First hole band in a continuum model of alternately twisted trilayer MoSe₂ at 4.5°, with a 40 meV bias

Take a moiré period of 4.2 nm and a mass of 0.6 mₑ, rounded so that a wave p = (h, j), in reciprocal vectors 60° apart, costs 189|p|² = 189(h² + hj + j²) meV. Summing over g = (1, 0), (−1, 1), (0, −1), and with illustrative couplings, one valley's holes see −22 Σ cos(g·r + 145°) + 20 in layer 1, −44 Σ cos(g·r − 145°) in layer 2 and −22 Σ cos(g·r + 145°) − 20 in layer 3. Tunnelling out of layer 2 multiplies by −18 Σ exp(iq·r), over q = (−1/3, −1/3), (2/3, −1/3), (−1/3, 2/3). Bloch vector k has p = k + G + K in layers 1 and 3 and k + G − K in layer 2, with K = (1/3, 1/3). G is any reciprocal vector. With bands E₁(k) ≤ E₂(k) ≤ …, bound the first one's width W and the gap Δ = min E₂ − max E₁, and test whether the band is topological.

Bounds not marked as approximate are rounded outwards (lower ones down, upper ones up), scaled squared distances up and margins down. Percentages and bounds on W and Δ come from the printed numbers.

The potential is at least −119.7 and the tunnelling at most 76.4 in norm, so H ≥ 189|p|² − 196.1. Using that on the waves beyond a cutoff, in the Schur complement, gives a lower matrix to set against Ritz's. At Γ and ±K, combine each wave with its turns by 120°, which takes (1, 0) to (−1, 1), and by 240°, weighted by 1, ωᵐ and ω²ᵐ, with ω = exp(2πi/3). H conserves this rotation index m, and the waves with |p|² ≤ 1/3 give these small matrices:

k | m | layer: diagonal entry | size of coupling | lowest level ≤ | with more waves
Γ | 0 | 1: 63 + 20 − 22 cos 145° ≈ 101.02; 2: 63 − 44 cos 145° ≈ 99.04; 3: 63 − 20 − 22 cos 145° ≈ 61.02 | 36, 36 | 33.3 | [31.8, 31.9]
Γ | 1 | 1: 63 + 20 − 22 cos 265° ≈ 84.92; 2: 63 − 44 cos 265° ≈ 66.83; 3: 63 − 20 − 22 cos 265° ≈ 44.92 | 18, 18 | 33.2 | [28.9, 29.0]
Γ | 2 | 1: 63 + 20 − 22 cos 25° ≈ 63.06; 2: 63 − 44 cos 25° ≈ 23.12; 3: 63 − 20 − 22 cos 25° ≈ 23.06 | 18, 18 | 2.3 | [−0.9, −0.8]
K | 0 | 1: 63 + 20 − 22 cos 145° ≈ 101.02; 2: 0; 3: 63 − 20 − 22 cos 145° ≈ 61.02 | 18√3, 18√3 | −20.0 | [−29.1, −29.0]
K | 1 | 1: 63 + 20 − 22 cos 25° ≈ 63.06; 3: 63 − 20 − 22 cos 25° ≈ 23.06 | 0 | 23.1 | [17.2, 17.3]
K | 2 | 1: 63 + 20 − 22 cos 265° ≈ 84.92; 3: 63 − 20 − 22 cos 265° ≈ 44.92 | 0 | 45.0 | [39.2, 39.3]
−K | 0 | 1: 20; 2: 63 − 44 cos 145° ≈ 99.04; 3: −20 | 18√3, 18√3 | −28.9 | [−31.9, −31.8]
−K | 1 | 2: 63 − 44 cos 25° ≈ 23.12 | – | 23.2 | [8.2, 8.3]
−K | 2 | 2: 63 − 44 cos 265° ≈ 66.83 | – | 66.9 | [54.3, 54.4]

In the whole zone |k| ≤ 1/√3, and one lower matrix serves for all levels below 29 if the omitted waves lie higher:

waves | omitted waves at least | upper − lower for E₁ and E₂ at the corners
36 | 189(√(13/3) − 1/√3)² − 196.1 ≈ 232 | up to about 0.86
63 | 189(√(19/3) − 1/√3)² − 196.1 ≈ 515 | up to about 0.020

The rotations and a mirror with complex conjugation leave 1/6 of the zone, a triangle with corners Γ = (0, 0), K′ = (2/3, −1/3) and K = (1/3, 1/3) (K′ is equivalent to −K). Cut it into cells, and let μ ≤ E₁ be the lower matrix's least eigenvalue. For any point c, μ − 189|k − c|² is concave in k, so its least value at the corners bounds the whole cell. With rounded entries, four triangles give E₁ ≥ −36.8:

corners | μ there | c | 189 × squared distance to c | least difference
Γ, (1/3, −1/6), (1/6, 1/6) | −0.9, −19.2, −18.1 | (0.26, −0.01) | 12.4, 3.5, 4.5 | −22.7
(1/6, 1/6), (1/3, −1/6), K | −18.1, −19.2, −29.1 | (0.33, 0.14) | 4.4, 17.6, 7.2 | −36.8
(1/3, −1/6), (1/2, 0), K | −19.2, −24.0, −29.1 | (0.33, 0.14) | 17.6, 4.7, 7.2 | −36.8
(1/3, −1/6), K′, (1/2, 0) | −19.2, −31.9, −24.0 | (0.63, −0.25) | 13.3, 1.0, 8.9 | −32.9

From above, freeze each cell's lowest state at its centre. Its energy is convex in k, so the corners prove E₁ ≤ 7.9:

corners | frozen state's energy there
Γ, (1/6, −1/12), (1/6, 1/6) | 6.0, −2.2, −9.9
(1/6, −1/12), (1/3, −1/6), (1/6, 1/6) | −4.2, −13.5, −6.4
(1/6, 1/6), (1/3, −1/6), K | −16.8, 2.7, −22.9
(1/3, −1/6), K′, K | −15.6, −22.0, 7.9

E₂ is bounded from below like E₁, after adding to the lower matrix a large multiple of the projector on the centre's lowest state, which has rank one. Conversely, E₁ ≤ −31.866 at −K, E₁ ≥ −0.897 at Γ and E₂ ≤ −4.391 at about (0.508, −0.016), found by the bisection below, so Δ ≤ −3.494 and W ≥ 30.969. The slack is the distance to that, as a share of it. Now bisect the worst cell repeatedly, each half keeping its parent's bound if that is better. Here the corner values and distances aren't rounded.

triangles, at most | min E₁ ≥ | max E₁ ≤ | min E₂ ≥ | W ≤ | slack | time
4 | −36.5 | 7.9 | −10.4 | 44.4 | 43% | 0.2 s
16 | −31.868 | −0.839 | −5.630 | 31.029 | 0.19% | 0.7 s
64 | −31.868 | −0.839 | −4.408 | 31.029 | 0.19% | 1.6 s

So 30.969 ≤ W ≤ 31.029 and −3.569 ≤ Δ ≤ −3.494 meV. The bands overlap in energy, so these bounds don't show that band 1 is separate, or decide its Chern number.

As the bias (half of which is added to layer 1, and half taken from the last layer) varies from its 40 meV, these are the lowest state's m and the least margin by which it lies below the next:

bias | Γ | K | −K
0 | 2, by 33 | 0, by 62 | 0, by 15
5 | 2, by 33 | 0, by 61 | 0, by 15
15 | 2, by 32 | 0, by 57 | 0, by 20
40 | 2, by 28 | 0, by 46 | 0, by 40
80 | 2, by 24 | 0, by 28 | 0, by 58